Certifying the spin gap of an octahedron in the Hubbard model

The six sites have one orbital each, and the 12 bonds are 1–2–3–4–5, 1–4, 1–5, 1–6, 2–5, 2–6, 3–5, 3–6 and 4–6. The Hamiltonian is H = −t Σ hᵢⱼ + U Σ nᵢ↑nᵢ↓, where hᵢⱼ = Σσ (c†ᵢσ cⱼσ + h.c.) hops along a bond. Here t = −1 and U = 6, so energies are in units of |t|.

For six electrons in this finite lattice model, E(S) is the lowest energy with total spin S. Which spin lies lowest, and by how much?

Bounds are rounded outwards (lower ones down, upper ones up, after a tiny safety margin that can shift even round values). Gaps and ratios come from the rounded numbers.

The one-electron levels are −2 (twice), 0 (three times) and 4, so six free electrons leave an open shell, with two in the three orbitals at 0. That level is spanned by |1⟩ − |3⟩, |2⟩ − |4⟩ and |5⟩ − |6⟩. The odd ring on sites 2, 3 and 6 puts the graph outside Lieb's theorem.

S | multiplets | free electrons | E(S) ≤ (numerical eigenvector)
0 | 175 | −8.00 | −2.954
1 | 189 | −8.00 | −2.744
2 | 35 | −6.00 | −2.247
3 | 1 | 0.00 | 0.001

The trial states suggest Δ = E(1) − E(0) ≈ 0.210, but a positive lower bound on Δ needs a lower bound on E(1) above −2.954. We minimize ⟨H⟩ over moments for which ⟨A†B⟩ is a positive semidefinite matrix, and verify the dual solution in interval arithmetic. The sector enters as ⟨A†Z⟩ = 0 for Z = Σnᵢ − 6 and the total Sᶻ − S and S⁺, which annihilate a multiplet's top state. Moments are averaged over the 48 permutations of the sites that preserve H. Rung 0 draws A and B from 1, cᵢσ, nᵢ, nᵢ↑nᵢ↓, cᵢ↑cᵢ↓ and the spins Sᵢ, and each later rung adds a family, all together with adjoints, spin-rotated images and i ↔ j.

rung | added | moments | seconds | E(0) ≥ | E(1) ≥ | Δ ≥ | Δ ≤
0 | – | 14 and 23 | 0.1 | −8.001 | −8.001 | −5.047 | 5.257
1 | nᵢ↓cᵢ↑ on the 6 sites | 18 and 31 | 0.1 | −4.678 | −4.232 | −1.278 | 1.934
2 | Sᶻᵢcⱼ↑ + S⁻ᵢcⱼ↓ on the 12 bonds | 34 and 65 | 0.2 | −3.693 | −3.448 | −0.494 | 0.949
3 | Sᶻᵢcₖ↑ + S⁻ᵢcₖ↓ on the 3 pairs i, k two bonds apart | 38 and 76 | 0.2 | −3.302 | −3.147 | −0.193 | 0.558
4 | nᵢcⱼ↑ on the 12 bonds | 58 and 118 | 0.4 | −3.261 | −3.100 | −0.146 | 0.517
5 | c†ᵢσ cⱼσ′ and cᵢσ cⱼσ′ on the 12 bonds | 67 and 136 | 0.6 | −3.259 | −3.081 | −0.127 | 0.515
6 | Sᶻᵢ(nⱼ↓ − ½)cⱼ↑ + S⁻ᵢ(nⱼ↑ − ½)cⱼ↓ on the 12 bonds | 98 and 198 | 1.0 | −3.099 | −3.004 | −0.050 | 0.355
7 | Sᵢ×Sⱼ on the 12 bonds | 100 and 209 | 1.1 | −3.099 | −3.003 | −0.049 | 0.355

No rung proves Δ > 0: the last leaves 0.259 between the bounds on E(1), which is 1.2 times the expected gap. Here the sectors are small enough for verified Cholesky factorizations of H − E. With the numerical eigenvectors they give −2.9549 ≤ E(0) ≤ −2.9548 and −2.7446 ≤ E(1) ≤ −2.7445, so 0.2102 ≤ Δ ≤ 0.2104. They also give E(S) ≥ −2.2480 for every remaining spin, so the ground state is a singlet. The differences of each rung's two lower bounds, 0.446, 0.245, 0.155, 0.161, 0.178, 0.095 and 0.096 from rung 1 on, are only estimates. At rung 7, a rotation-invariant mixture with only ⟨S²⟩ ≥ 2 has 100 moments and gives E(1) ≥ −3.078, a loss of 0.075. Keeping Sᶻ = 1 but dropping the condition on S⁺ gives −3.004, a loss of 0.001.

Some uncertified moments at rung 7, beside the symmetry-averaged trial states', are:

moment | S = 0, optimum | S = 0, trial | S = 1, optimum | S = 1, trial
⟨Sᶻ₁⟩ | 0.000 | 0.000 | 0.167 | 0.167
⟨h₁₂⟩ | −0.459 | −0.446 | −0.461 | −0.384
electrons per orbital at −2.000 | 1.591 | 1.580 | 1.583 | 1.384
electrons per orbital at 0.000 | 0.868 | 0.867 | 0.877 | 1.000
electrons per orbital at 4.000 | 0.215 | 0.241 | 0.201 | 0.232

For other values of U the first rungs give these lower bounds on Δ.

U | E(0) ≤ | E(1) ≤ | difference | rung 1 | rung 2 | rung 3 | rung 4 | rung 5 | rung 6 | rung 7
−8 | −27.046 | −21.396 | 5.650 | 4.474 | 4.585 | 4.745 | 4.865 | 4.924 | 4.970 | 4.972
−2 | −12.027 | −10.893 | 1.134 | 0.761 | 0.772 | 0.896 | 0.923 | 0.991 | 1.004 | 1.006
1 | −6.745 | −6.728 | 0.017 | −0.170 | −0.108 | −0.034 | −0.029 | −0.004 | 0.000 | 0.001
2 | −5.653 | −5.589 | 0.064 | −0.580 | −0.291 | −0.104 | −0.089 | −0.040 | −0.030 | −0.028
4 | −3.992 | −3.775 | 0.217 | −1.116 | −0.501 | −0.208 | −0.166 | −0.132 | −0.077 | −0.076
8 | −2.449 | −2.222 | 0.227 | −1.109 | −0.279 | 0.012 | 0.041 | 0.055 | 0.118 | 0.118
16 | −1.407 | −1.211 | 0.196 | −0.656 | −0.017 | 0.162 | 0.164 | 0.166 | 0.180 | 0.180